Band minimum with Rashba spin–orbit coupling and a Zeeman term, in a rectangular lattice with plane group p2mm

A spin-½ particle in the infinite plane has H = p² + p₁σy − p₂σx + 0.4 σz + V, where p₁ and p₂ are the components of −i∇ along ∇x and across it (on the side of ∇y), and

V = 0.5 C₁ + 0.3 C₂ + 0.4 C₃
C₁ = cos x
C₂ = cos y
C₃ = cos x cos y

The coordinates are the phases bᵢ·r of the cell's reciprocal basis, so ∇² = ∂x² + 2∂y², with energies in units of ħ²b₁²/2m. Reciprocal vectors G = (h, j) have integer entries, and |G|² = h² + 2j². Bound its least energy E₁ over all Bloch vectors.

Bounds are rounded outwards (lower ones down, upper ones up), and squared distances are rounded up. Percentages come from the printed numbers.

Term by term V ≥ −(0.5×1 + 0.3×1 + 0.4×1) = −1.2, and subdividing the cell proves V ≥ v = −0.601. First bound E₀, the least energy of p² + V, whose eigenfunction is positive and so fully symmetric.

function | t = p² | mean square
f₁ = 1 | 0 | 1
f₂ = cos x | 1 | 1/2
f₃ = cos y | 2 | 1/2
f₄ = cos x cos y | 3 | 1/4
f₅ = cos 2x | 4 | 1/2
f₆ = cos 2x cos y | 6 | 1/4

C₁f₁ = f₂
C₂f₁ = f₃
C₃f₁ = f₄
Vf₁ = 0.5 f₂ + 0.3 f₃ + 0.4 f₄
C₁f₂ = (1/2) f₁ + (1/2) f₅
C₂f₂ = f₄
C₃f₂ = (1/2) f₃ + (1/2) f₆
Vf₂ = 0.25 f₁ + 0.2 f₃ + 0.3 f₄ + 0.25 f₅ + 0.2 f₆

Orthogonal to f₁ and f₂, p² + V ≥ t + v ≥ 2 − 0.601 = 1.399. So E = −0.135 is a lower bound if the Schur complement of p² + V − E on f₁ and f₂ is nonnegative. Each other function lowers that by at most the product of its couplings over t + v − E, which leaves [[a, b], [b, c]], with
a = 0.135 − 0.045/1.534 − 0.04/2.534 ≥ 0.0898
c = 0.5675 − 0.02/1.534 − 0.0225/2.534 − 0.03125/3.534 − 0.01/5.534 ≥ 0.5349
|b| = |0.25 − 0.03/1.534 − 0.03/2.534| ≤ 0.2187
As a > 0 and ac ≥ b², E₀ ≥ −0.135. From above, f₁ + u f₂ has energy (0.5 u + 0.5 u²)/(1 + 0.5 u²), and u = −0.45 gives E₀ ≤ −0.112. More functions give −0.1276 ≤ E₀ ≤ −0.1275.

Without V the least energy is min [p² − √(p² + 0.16)] = −0.41, so E₁ ≥ −1.011. Multiplying the minimizing spinor plane wave by that eigenfunction gives E₁ ≤ E₀ − 0.41 ≤ −0.537. Completing squares, H = (p₁ + 0.5σy)² + (p₂ − 0.5σx)² − 0.5 + 0.4σz + V. A gauge field, even a matrix one, can't bring the kinetic energy below that of the spinor's modulus, so this diamagnetic inequality gives E₁ ≥ E₀ − 0.5 − 0.4 ≥ −1.028. Or give a share s of p² to the spin terms and the rest to V, and add the two parts' least energies. These rows include the best of s = 0.1, 0.2, …, 0.9:

s | spin part ≥ | lattice part ≥ | E₁ ≥
0.5 | −0.580 | −0.201 | −0.781
0.7 | −0.470 | −0.257 | −0.727
0.9 | −0.422 | −0.357 | −0.779

V's symmetries, with the spin turned to match and time reversed for each reflection, leave 1/4 of the zone, a quadrilateral with corners Γ = (0, 0), X = (1/2, 0), Y = (0, 1/2) and S = (1/2, 1/2). Keep 86 spinor waves, and use H ≥ p² − |p| − 1.001 on the rest, with |p| ≥ |G| − max |k|, in a Schur complement at energy 0.8, to get a lower matrix. Cut the domain into cells, and let μ be the lower matrix's least eigenvalue at k, which is at most the lowest band there. For any point c, μ − |k − c|² is concave in k, so its least value at the corners bounds the whole cell. With rounded entries, eight triangles give E₁ ≥ −0.661:

corners | μ there | c | squared distance to c | least difference
Γ, (0, 1/4), (1/4, 1/4) | −0.599, −0.596, −0.602 | (0.13, 0.13) | 0.051, 0.046, 0.044 | −0.650
Γ, (1/4, 0), (1/4, 1/4) | −0.599, −0.612, −0.602 | (0.15, 0.12) | 0.052, 0.039, 0.044 | −0.651
(0, 1/4), Y, (1/4, 1/4) | −0.596, −0.506, −0.602 | (0.14, 0.29) | 0.023, 0.108, 0.016 | −0.619
(1/4, 0), X, (1/4, 1/4) | −0.612, −0.624, −0.602 | (0.39, 0.11) | 0.044, 0.037, 0.059 | −0.661
(1/4, 1/4), Y, S | −0.602, −0.506, −0.489 | (0.23, 0.33) | 0.014, 0.111, 0.131 | −0.620
(1/4, 1/4), (3/8, 1/8), (1/2, 1/4) | −0.602, −0.619, −0.607 | (0.38, 0.19) | 0.025, 0.009, 0.022 | −0.629
(1/4, 1/4), (1/2, 1/4), S | −0.602, −0.607, −0.489 | (0.38, 0.26) | 0.018, 0.015, 0.130 | −0.622
(3/8, 1/8), X, (1/2, 1/4) | −0.619, −0.624, −0.607 | (0.5, 0.11) | 0.017, 0.025, 0.040 | −0.649

Ritz's value at X gives E₁ ≤ −0.623566. The slack is the distance to the best upper bound, as a share of E₀ − E₁ ≈ 0.496. Now bisect the worst cell repeatedly, each half keeping its parent's bound if that is better. Here the corner values and distances aren't rounded.

method | E₁ ≥ | slack | time
diamagnetic | −1.028 | 82% | –
sharing, s = 0.7 | −0.727 | 21% | –
two triangles | −0.741 | 24% | 13 ms
eight triangles | −0.660 | 7.3% | 86 ms
30 triangles | −0.6251 | 0.31% | 0.4 s
120 triangles | −0.623569 | 0.00060% | 1.5 s

So −0.623569 ≤ E₁ ≤ −0.623566. At Γ the band is at least −0.599, so the minimum isn't there. The spin terms gain between 1.20 and 1.21 times what they do without V. At other couplings:

spin–orbit terms times | E₀ − E₁ | without V | a near-best k
0.5 | [0.412, 0.413] | 0.400 | (0, 0)
1 | [0.495, 0.497] | 0.410 | (0.50, 0)
1.5 | [0.776, 0.777] | 0.634 | (0.50, 0.39)